Diffusion coefficient of a generalized exclusion process with up to 2 particles a site

Each site of an infinite chain holds 0 to 2 particles. Strings of adjacent sites change at these rates:
10 ⇌ 01: 4 both ways
11 ⇌ 02: 4 both ways
20 ⇌ 11: 4 both ways
21 ⇌ 12: 2 both ways
In equilibrium the sites are independent, and 0, 1, 2 have probabilities 1/3, 1/3, 1/3. Particles are conserved, so there is no gap: if nothing else is conserved, hydrodynamics predicts that a wave of small wave number k relaxes at the rate Dk². Bound the Green–Kubo coefficient D.

Bounds are rounded outwards (lower ones down, upper ones up). Percentages come from the printed bounds, and the one after “at least” is rounded down.

The density is 1, and the particle number's variance per site is χ = 2/3. By the Varadhan–Spohn formula, Dχ is the infimum of ΣPc(d + δG)². The sum is over the forward moves, of probability P, rate c and particle displacement d, and δG is the change in any weighted count G of local patterns. G = 0 gives Dχ ≤ (1/9)(4) + (1/9)(4) + (1/9)(4) + (1/9)(2) = 14/9, so D ≤ 7/3.

Upper bounds. Let N count a pattern, with * for any site. Scaling one count optimally removes b²/A, where b = ΣPc·d·δG and A = ΣPc·δG². For G = N(12) − N(21), the flux Pc splits by (d, δG) as (1, −1): 32/81, (1, 0): 56/81, (1, 1): 32/81, (1, 2): 2/27. The distinct gains from a pattern of up to 3 sites that contains no 0, alone or less its mirror image:
G | b | A | D ≤
N(12) | 2/27 | 50/81 | 2.320
N(112) | 2/81 | 374/729 | 2.332
N(122) | 2/81 | 182/729 | 2.330
N(12) − N(21) | 4/27 | 88/81 | 2.304
N(112) − N(211) | 4/81 | 448/729 | 2.328
N(122) − N(221) | 4/81 | 304/729 | 2.325

Lower bounds. Take other reversible rates a, of either sign, on the same moves, such that forward minus backward rates in a window equal h(window less its last site) − h(window less its first). Then ΣPa·δG = 0 for every G, and Cauchy–Schwarz gives Dχ ≥ (ΣPad)²/Σ(Pa²/c).
With each rule padded to 2 sites, take a = 2 for 10→01, 3 for 11→02, 3 for 20→11, 1 for 21→12. Then h = 2[1] + 3[2], where brackets test a pattern. So Dχ ≥ (1)²/(2/3), and D ≥ 9/4.
With each rule padded to 4 sites, take a = 12 for 0100→0010, 13 for 0101→0011, 11 for 0102→0012, 13 for 1100→1010, 14 for 1101→1011, 12 for 1102→1012, 11 for 2100→2010, 12 for 2101→2011, 10 for 2102→2012, 14 for 0110→0020, 15 for 0111→0021, 16 for 0112→0022, 13 for 1110→1020, 14 for 1111→1021, 15 for 1112→1022, 12 for 2110→2020, 13 for 2111→2021, 14 for 2112→2022, 14 for 0200→0110, 13 for 0201→0111, 12 for 0202→0112, 15 for 1200→1110, 14 for 1201→1111, 13 for 1202→1112, 16 for 2200→2110, 15 for 2201→2111, 14 for 2202→2112, 4 for 0210→0120, 6 for 0211→0121, 5 for 0212→0122, 6 for 1210→1120, 8 for 1211→1121, 7 for 1212→1122, 5 for 2210→2120, 7 for 2211→2121, 6 for 2212→2122. Then h = 12[*1*] + [*11] − [*12] + 14[*2*] + [*21] + 2[*22] − [1*1] + [1*2] + [11*] − 2[111] − 4[112] + [12*] + 2[121] − 2[122] + [2*1] + 2[2*2] − [21*] − 4[211] − 2[212] + 2[22*] − 2[221] − 4[222]. So Dχ ≥ (46/9)²/(461/27), and D ≥ 2.295.

Optimizing over all patterns, or all such rates, within a window:
sites | independent choices of a | D ≥ | D ≤ | seconds
2 | 2 | 2.250 | 2.3031 | <0.01
3 | 2 | 2.250 | 2.30167 | 0.01
4 | 8 | 2.2967 | 2.30145 | 0.09
5 | 16 | 2.2976 | 2.30142 | 1
6 | 54 | 2.30084 | – | 0.6

So 2.30084 ≤ D ≤ 2.30142, a width of 0.025% of the upper bound. The uncorrelated estimate G = 0 is too high by at least 1.3%. With the same rates at other densities (a on 5 sites, G on 4):
density | bound from G = 0 | D ≥ | D ≤
11/91 | 3.373 | 3.367 | 3.368
5/13 | 2.819 | 2.795 | 2.799
21/13 | 2.091 | 2.072 | 2.074
171/91 | 2.017 | 2.012 | 2.013